Exactly solvable pieces for the spin-1/2 Heisenberg model on the orthorhombic lattice, J = (1, 1/3, −1/4)

Spins 1/2 sit on the infinite orthorhombic lattice (a simple cubic lattice with one coupling for each axis). Its 3D cell has one site (A), and A(1,0,0) is A shifted by (1,0,0) cells. Each cell's three bonds form three symmetry classes:
class 1, J₁ = 1: A–A(1,0,0) (making chains)
class 2, J₂ = 1/3: A–A(0,1,0) (making chains)
class 3, J₃ = −1/4: A–A(0,0,1) (making chains)
H = Σ J Sᵢ·Sⱼ counts each bond once, with ħ = 1. Bound the ground-state energy per site, e.

Decimal bounds are rounded outwards (lower ones down, upper ones up). Gaps and percentages come from the printed numbers.

Let cₖ be the mean of ⟨S·S⟩ over class k. The classes have 1, 1 and 1 bonds per site, so e = c₁ + (1/3)c₂ − (1/4)c₃. An operator inequality on a small piece, averaged over its symmetry copies, constrains c₁, c₂ and c₃ in any state. Minimizing e under such constraints gives a lower bound. A piece's sites are numbered as listed, and a sum of spins shares its letter with its quantum number.

Single bonds allow −3/4 ≤ c₁, c₂, c₃ ≤ 1/4, so e ≥ −17/16, with the optimum c = (−3/4, −3/4, 1/4).

Stars.
(a) On the two-arm star {A, A(1,0,0), A(−1,0,0)}, K = S₂+S₃ and T = S₁+K give S₁·K = (1/2)T(T+1) − (1/2)K(K+1) − 3/8, with minimum −1 at (K, T) = (1, 1/2) (next 0 at (0, 1/2), then 1/2 at (1, 3/2)). Its two bonds of class 1 give 2c₁ ≥ −1, which the last optimum's −3/2 violates.
(b) On the three-arm star {A, A(1,0,0), A(−1,0,0), A(0,1,0)}, K = S₂+S₃+S₄ and T = S₁+K give S₁·K = (1/2)T(T+1) − (1/2)K(K+1) − 3/8, with minimum −5/4 at (K, T) = (3/2, 1) (next −3/4 at (1/2, 0), then 1/4 at (1/2, 1)). Its bonds 1–2, 1–3 (class 1) and 1–4 (class 2) give 2c₁ + c₂ ≥ −5/4, which the last optimum's −9/4 violates.
By c₃ ≤ 1/4, (a) and (b), e = (1/4)(−c₃) + (1/6)(2c₁) + (1/3)(2c₁ + c₂) ≥ −1/16 − 1/6 − 5/12 = −31/48, now at c = (−1/2, −1/4, 1/4).

Complete multipartite pieces.
(c) On the square {A, A(1,1,0), A(1,0,0), A(0,1,0)} (opposite corners first), K = S₁+S₂, L = S₃+S₄ and T = K+L give K·L = (1/2)T(T+1) − (1/2)L(L+1) − (1/2)K(K+1), with minimum −2 at (K, L, T) = (1, 1, 0) (next −1 at (1, 1, 1)). Its bonds 1–3, 2–4 (class 1) and 1–4, 2–3 (class 2) give 2c₁ + 2c₂ ≥ −2, which the last optimum's −3/2 satisfies.
They gain nothing, as c = (−1/2, −1/4, 1/4) still satisfies all 3 inequalities kept for these pieces. The others are 2c₁ + 2c₃ ≥ −2, from equal weights on the square {A, A(1,0,1), A(1,0,0), A(0,0,1)} (opposite corners first); and 2c₂ + 2c₃ ≥ −2, from equal weights on the square {A, A(0,1,1), A(0,1,0), A(0,0,1)} (opposite corners first).

Trial states give upper bounds.
Put A up, reversing with each step along the first or second axis. Then 1 of 1, 1 of 1 and 0 of 1 bonds are antiparallel, so c = (−1/4, −1/4, 1/4) and e ≤ −19/48 < −0.3958.
On each antiparallel bond of class 1, with i up and j down, now apply exp(−2iθ SˣᵢSʸⱼ), and write s = sin θ, u = cos θ. These gates commute, and a partner of spin S shortens a site's mean spin by u^(2S). Summing 2S over a site's partners gives m = 2. With g = uᵐ⁻¹, a gated bond's ⟨S·S⟩ is multiplied by gᵢgⱼ + s(gᵢ + gⱼ), and any other's by u^(2S) for each partner that its ends don't share:
  c₁ = −(1/4)u² − (1/2)su
  c₂ = −(1/4)u⁴
  c₃ = (1/4)u⁴
At s = 0.38, c ≈ (−0.38965, −0.18301, 0.18301) and e ≤ −0.4964.
Or isolate the bond {A, A(1,0,0)}, repeated by (1,0,1), (1,0,−1) and (0,1,0). Rotation-averaged ground states make all other bonds vanish. So e ≤ (−3/4)/2 = −3/8 = −0.375.

Each row keeps the pieces above it, except in the last column. Gaps run from the exact fractions above to the −0.4964 of the gated state, relative to its magnitude.
pieces added | inequalities kept for these pieces (the strongest for each left side) | e ≥ | gap | e ≥ from these and single bonds
single bonds | 6 | −1.0625 | 114% | −1.0625
stars | 16 | −0.6459 | 30% | −0.6459
complete multipartite pieces | 3 | −0.6459 | 30% | −0.8959
The last column also rests on:
  for complete multipartite pieces, e = (2/3)c₁ + (1/4)(−c₃) + (1/6)(2c₁ + 2c₂) ≥ −1/2 − 1/16 − 1/3 = −43/48
Of the inequalities kept in all rows together, 14 aren't printed above, as no bound in the table needs them.

So −0.6459 ≤ e ≤ −0.4964. The gated state leaves slack 0.0670 in c₃ ≤ 1/4, 0.2207 in (a) and 0.2877 in (b). Multiplied by 1/4, 1/6 and 1/3, that is 11%, 25% and 64% of the gap of 0.1495. With e ≤ −0.4964, single bonds and the lettered inequalities force −0.500 ≤ c₁ ≤ −0.183; c₂ ≤ 0.199; c₃ ≥ −0.348.

Varying J₂ alone also uses:
  c₁ + 2c₂ ≥ −5/4, from equal weights on the three-arm star {A, A(1,0,0), A(0,1,0), A(0,−1,0)}
  2c₁ + 2c₂ ≥ −3/2, from equal weights on the four-arm star {A, A(1,0,0), A(−1,0,0), A(0,1,0), A(0,−1,0)}
The bound is then a broken line:
J₂ | optimal c | e ≥
0 to 1 | (−1/2, −1/4, 1/4) | −9/16 − (1/4)J₂
1 to 2 | (−1/4, −1/2, 1/4) | −5/16 − (1/2)J₂